Moment bounds for a dimer of edge-sharing t₂g ions with seven electrons

The cluster has six orbitals and seven electrons, with model parameters in eV:
- ions A and B: orbitals xz, yz and xy at ε = 0, with xy raised by 0.3; U = 4, J = 0.8
Each atom has Σ εᵢnᵢ + U Σ nᵢ↑nᵢ↓, plus Kanamori's (U − 5J/2)nᵢnⱼ − 2J Sᵢ·Sⱼ + J(c†ᵢ↑c†ᵢ↓cⱼ↓cⱼ↑ + h.c.) for each pair of its orbitals. The hopping −t Σσ (c†ᵢσ cⱼσ + h.c.) has t = 0.6 for A(xy)–B(xy); t = −0.2 for A(xz)–B(yz) and A(yz)–B(xz).

E(S) is this finite model's lowest energy with total spin S, measured from 19 eV, the rounded minimum without hopping. Do high-degree operators on single atoms or bilinears between atoms give the better lower bound?

Bounds are rounded outwards (lower ones down, upper ones up, after a tiny safety margin that can shift even round values). Gaps and percentages come from the printed numbers.

Writing n(s) for n electrons with spin s, the interacting atoms have these lowest energies at and near their fillings:
- A and B: 2(0) at 3.2; 2(1) at 1.6; 3(1/2) at 7.446; 3(3/2) at 5.1; 4(0) at 15.370; 4(1) at 13.9; 5(1/2) at 24.3

Without hopping, a lowest state has 3(3/2) on A and 4(1) on B, at 5.1 + 13.9. With it, numerical eigenvectors give E(1/2) ≤ −0.3307, E(3/2) ≤ −0.3088 and E(5/2) ≤ −0.2999. For certified lower bounds we minimize ⟨H⟩ over symmetric moments that make ⟨X†Y⟩ positive semidefinite for X and Y in one list for the whole cluster, in a state annihilated by Σnᵢ − 7, by the total Sᶻ − S and S⁺, and by operators that lead to an impossible sector. The list always has 1, c, c† and the bilinears within each atom.

One route adds the bilinears between atoms, which gives the D, Q and G conditions. The other makes each interacting atom's density matrix positive, and adds the spin-½ parts of its cubic operators c†cc and quintic ones c†c†ccc, with adjoints, in which just one orbital, a hopping one, appears an odd number of times. For example, with A's orbitals numbered in order, the commutator of c₁↑ with that atom's energy is 4n₁↓c₁↑ + 1.6n₂↑c₁↑ + 2.4n₂↓c₁↑ − 0.8S⁻₂c₁↓ + 0.8c†₁↓c₂↓c₂↑ + 1.6n₃↑c₁↑ + 2.4n₃↓c₁↑ − 0.8S⁻₃c₁↓ + 0.8c†₁↓c₃↓c₃↑. Spin dressing adds Sᶻc↑ + S⁻c↓, with an ion's spin and another atom's hopping electron.

constraints | moments for each S | seconds | E(1/2) ≥ | E(3/2) ≥ | E(5/2) ≥ | gap/|E(1/2)|
atomic density matrices | 106, 106, 106 | 0.2 | −1.801 | −1.095 | −0.3001 | 445%
those + cubic | 216, 216, 216 | 0.7 | −0.613 | −0.567 | −0.3001 | 85%
those + cubic + quintic | 1254, 1254, 1254 | 18 | −0.594 | −0.525 | −0.3001 | 80%
DQG | 96, 96, 96 | 0.3 | −0.700 | −0.586 | −0.3001 | 112%
DQG + atomic density matrices | 134, 134, 134 | 0.7 | −0.466 | −0.3558 | −0.3001 | 41%
both routes | 1260, 1260, 1260 | 20 | −0.3788 | −0.3160 | −0.3001 | 15%
both + spin dressing | 1368, 1368, 1368 | 26 | −0.3737 | −0.3160 | −0.3001 | 13%

For the doublet, which hopping takes down to −0.331 eV, DQG leaves 1.4 times the gap that the atomic route does. The trial states put the quartet 21.9 meV above the doublet, and the table proves at least 14.7 meV. These are some uncertified optimal moments for S = 1/2, each rounded on its own, where a hop is Σσ (c†c + h.c.).

mean of | first row | with cubic | DQG | last row | trial state, symmetrized
electrons in A(xz) | 1.250 | 1.186 | 1.238 | 1.242 | 1.249
electrons in A(xy) | 1.000 | 1.129 | 1.024 | 1.015 | 1.002
spin squared on A | 2.875 | 2.766 | 2.713 | 2.749 | 2.764
hop A(xz)–B(yz) | −1.500 | −0.772 | −0.365 | −0.459 | −0.382
hop A(xy)–B(xy) | 2.000 | 0.979 | 0.755 | 0.782 | 0.724
spin product of A and B | −2.500 | −2.391 | −2.338 | −2.374 | −2.389

Scaling every hopping changes the comparison as follows, leaving out S = 5/2 (within 1 meV throughout).

S | factor | E(S) ≤ | with cubic | gap | DQG | gap
1/2 | 0.25 | −0.0332 | −0.0946 | 185% | −0.419 | 1162%
1/2 | 0.5 | −0.0998 | −0.231 | 131% | −0.474 | 375%
1/2 | 2 | −1.1386 | −1.667 | 46% | −1.520 | 33%
1/2 | 4 | −3.6643 | −4.399 | 20% | −3.969 | 8.3%
3/2 | 0.25 | −0.0438 | −0.0876 | 100% | −0.411 | 838%
3/2 | 0.5 | −0.1091 | −0.2079 | 91% | −0.444 | 307%
3/2 | 2 | −0.9968 | −1.485 | 49% | −1.182 | 19%
3/2 | 4 | −3.1707 | −3.651 | 15% | −3.2230 | 1.6%